Cutting the cation of [4]triangulene into fragments: lower bounds in the extended Hubbard model

The neutral parent is C₃₃H₁₅, with the SMILES [CH]1C=CC2=CC3=C4C5=C6C(=CC7=C8C(=CC9=CC%10=CC=CC(=C3)C%10=C4C9=C86)[CH]C=C7)[CH]C1=C25. Its 33 carbons, numbered in that order, have one π orbital each, and the 42 bonds are 1–2–…–23, 24–25–26–27, 28–29–30, 31–32–33, 1–32, 4–33, 6–23, 7–25, 8–33, 9–27, 10–31, 12–30, 13–27, 14–28, 16–26, 18–24 and 22–24. The Hamiltonian is H = −t Σ hᵢⱼ + U Σ nᵢ↑nᵢ↓ + V Σ (nᵢ − 1)(nⱼ − 1), where hᵢⱼ = Σσ (c†ᵢσ cⱼσ + h.c.) hops along a bond. Here t = 1, U = 8 and V = 1.5 on the bonds, so energies are in units of t.

We bound E₀, the lowest energy of this finite lattice model with 32 π electrons, using interacting pieces of at most six atoms.

Bounds are rounded outwards (lower ones down, upper ones up, after a tiny safety margin that can shift even round values). Gaps and percentages come from the printed numbers.

From above, the best determinant found, with Sᶻ = 2, gives −13.408 and a matrix-product state of bond dimension 300 gives E₀ ≤ −16.750, with a hopping energy of −28.6. For a lower bound, put xᵢ = nᵢ − 1 and qᵢ = xᵢ²/2. Since Σxᵢ = −1, the on-site terms equal 8Σqᵢ − 4, and any multiple μ(Σxᵢ + 1) can be subtracted. If H is cut into pieces, E₀ is at least the sum of their lowest eigenvalues, each taken over all electron numbers N and spins S (Anderson's bound).

Start with the bonds. Each term is shared equally among those of the 42 pieces that contain it. Here μ = −4.2, which leaves a constant of 0.2. Like pieces share a row.

piece | how many | N, S | energy ≥
−h₁₂ + 4(q₁ + q₂) + 2.1(x₁ + x₂) + 1.5x₁x₂ | 6 | 2, 0 | −1.109
−h₁,₃₂ + 4q₁ + (8/3)q₃₂ + 2.1x₁ + 1.4x₃₂ + 1.5x₁x₃₂ | 18 | 2, 0 | −1.330
−h₄,₃₃ + (8/3)(q₄ + q₃₃) + 1.4(x₄ + x₃₃) + 1.5x₄x₃₃ | 18 | 2, 0 | −1.501

So E₀ ≥ 0.2 − 6×1.109 − 18×1.330 − 18×1.501 = −57.412. The pieces' ground states disagree: ⟨q₁⟩ is 0.117 in {1, 2} but 0.158 in {1, 32} (the symmetry-averaged trial state has 0.057). Moving a little of a term to the piece where it contributes the higher energy raises the sum.

The next table tunes the shares, then adds a free-electron piece that spans the whole graph (its minimum is −Σ|one-electron levels|), and then lets overlapping pieces trade terms Sᵢ·Sⱼ, xᵢxⱼ and longer hops that cancel in the sum. Each entry has its own tuned μ.

pieces | how many | atoms in each | equal | tuned | free piece | trades | gap/hopping energy | seconds
bonds | 42 | 2 | −57.38 | −56.82 | −40.94 | −40.94 | 85% | 2.6
stars (an atom and its neighbours) | 33 | 3–4 | −29.48 | −23.77 | −23.77 | −23.43 | 23% | 5.8
connected triples | 69 | 3 | −34.83 | −30.38 | −30.17 | −29.87 | 46% | 7.9
hexagons | 10 | 6 | −24.61 | −24.59 | −24.59 | −24.59 | 27% | 19
connected sets of four | 132 | 4 | −33.35 | −23.37 | −23.37 | −22.72 | 21% | 49
bonds with all their neighbours | 42 | 4–6 | −27.82 | −21.84 | −21.84 | −21.22 | 16% | 70

For the bonds with all their neighbours, the three steps remove 54%, 0% and 6% of the equal shares' gap. The stars end above the hexagons, although the latter have up to six atoms.

Here is a whole certificate on the bonds with all their neighbours, with the shares from the column “tuned” rounded. Here μ = −1.15, which leaves a constant of −2.85. Copies are images under the symmetries of H. A piece's slack is its mean in the symmetry-averaged trial state less its bound.

piece | copies | N, S | energy ≥ | slack
−0.35h₁₂ − 0.5h₂₃ − 0.15h₃₄ + 0.4q₁ + 3.7q₂ + 3.4q₃ + 0.15q₄ + 0.15x₁ + 0.425x₂ + 0.4x₃ + 0.1x₄ − 0.05x₁x₂ + 0.7x₂x₃ + 0.55x₃x₄ | 6 | 3, 1/2 | −0.471 | 0.081
−0.15h₁₂ − 0.5h₁,₃₂ − 0.3h₃₁,₃₂ − 0.25h₃₂,₃₃ + 3.55q₁ + 0.3q₂ + 0.6q₃₁ + 3.1q₃₂ + 0.25q₃₃ + 0.4x₁ + 0.15(x₂ + x₃₁) + 0.35x₃₂ + 0.1x₃₃ + 0.85x₁x₂ + 0.5x₁x₃₂ + 0.2(x₃₁x₃₂ + x₃₂x₃₃) | 6 | 5, 1/2 | −0.537 | 0.118
−0.15(h₁,₃₂ + h₈,₃₃ + h₃₁,₃₂) − 0.1h₄,₃₃ − 0.3h₃₂,₃₃ + 0.3q₁ + 0.1(q₄ + q₈) + 0.35q₃₁ + 1.95q₃₂ + 2.05q₃₃ + 0.1(x₁ + x₃₁) + 0.05(x₄ + x₈) + 0.25x₃₂ + 0.2x₃₃ + 0.25(x₁x₃₂ + x₈x₃₃ + x₃₁x₃₂) + 0.3x₄x₃₃ + 0.35x₃₂x₃₃ | 6 | 5, 1/2 | −0.394 | 0.117
−0.2(h₁,₃₂ + h₃₂,₃₃) − 0.1h₁₀,₃₁ − 0.4h₃₁,₃₂ + 0.35q₁ + 0.1q₁₀ + 2.75q₃₁ + 2.4q₃₂ + 0.15q₃₃ + 0.1x₁ + 0.05(x₁₀ + x₃₃) + 0.25(x₃₁ + x₃₂) + 0.2(x₁x₃₂ + x₃₂x₃₃) + 0.55x₁₀x₃₁ + 0.4x₃₁x₃₂ | 6 | 5, 1/2 | −0.410 | 0.109
−0.15h₄₅ − 0.45h₅₆ − 0.25h₆₇ − 0.3h₆,₂₃ + 0.15q₄ + 3.45q₅ + 2.95q₆ + 0.2q₇ + 0.55q₂₃ + 0.1(x₄ + x₇) + 0.4x₅ + 0.35x₆ + 0.15x₂₃ + 0.65x₄x₅ + 0.5x₅x₆ + 0.2(x₆x₇ + x₆x₂₃) | 6 | 4, 0 | −0.532 | 0.169
−0.15(h₄,₃₃ + h₃₂,₃₃) − 0.2(h₇₈ + h₈₉) − 0.4h₈,₃₃ + 0.15(q₄ + q₃₂) + 0.2(q₇ + q₉) + 2.5q₈ + 2.7q₃₃ + 0.05(x₄ + x₇ + x₉ + x₃₂) + 0.25x₈ + 0.35x₃₃ + 0.45(x₄x₃₃ + x₃₂x₃₃) + 0.3(x₇x₈ + x₈x₉) + 0.4x₈x₃₃ | 3 | 6, 0 | −0.525 | 0.177
−0.15(h₅₆ + h₆,₂₃) − 0.2h₆₇ − 0.1(h₇₈ + h₇,₂₅) + 0.3(q₅ + q₂₃) + 1.6q₆ + 1.7q₇ + 0.1(q₈ + q₂₅) + 0.1(x₅ + x₂₃) + 0.25(x₆ + x₇) + 0.05(x₈ + x₂₅) + 0.25(x₅x₆ + x₆x₂₃ + x₇x₈ + x₇x₂₅) + 0.3x₆x₇ | 3 | 5, 1/2 | −0.339 | 0.120
−0.15(h₆₇ + h₇,₂₅ + h₈₉ + h₈,₃₃) − 0.4h₇₈ + 0.15(q₆ + q₂₅) + 2.55q₇ + 2.4q₈ + 0.2(q₉ + q₃₃) + 0.05(x₆ + x₉ + x₂₅ + x₃₃) + 0.25x₇ + 0.3x₈ + 0.4x₆x₇ + 0.35x₇x₈ + 0.3(x₇x₂₅ + x₈x₉ + x₈x₃₃) | 6 | 6, 0 | −0.446 | 0.163

So E₀ ≥ −2.85 − 6×0.471 − 6×0.537 − 6×0.394 − 6×0.410 − 6×0.532 − 3×0.525 − 3×0.339 − 6×0.446 = −22.182. The slacks of all copies add up to 5.433, which is this certificate's gap up to rounding, and 19% of that lies in the piece on {4, 5, 6, 7, 23} and its images. The best entry in the table of all the cuts gives −21.22 ≤ E₀ ≤ −16.750.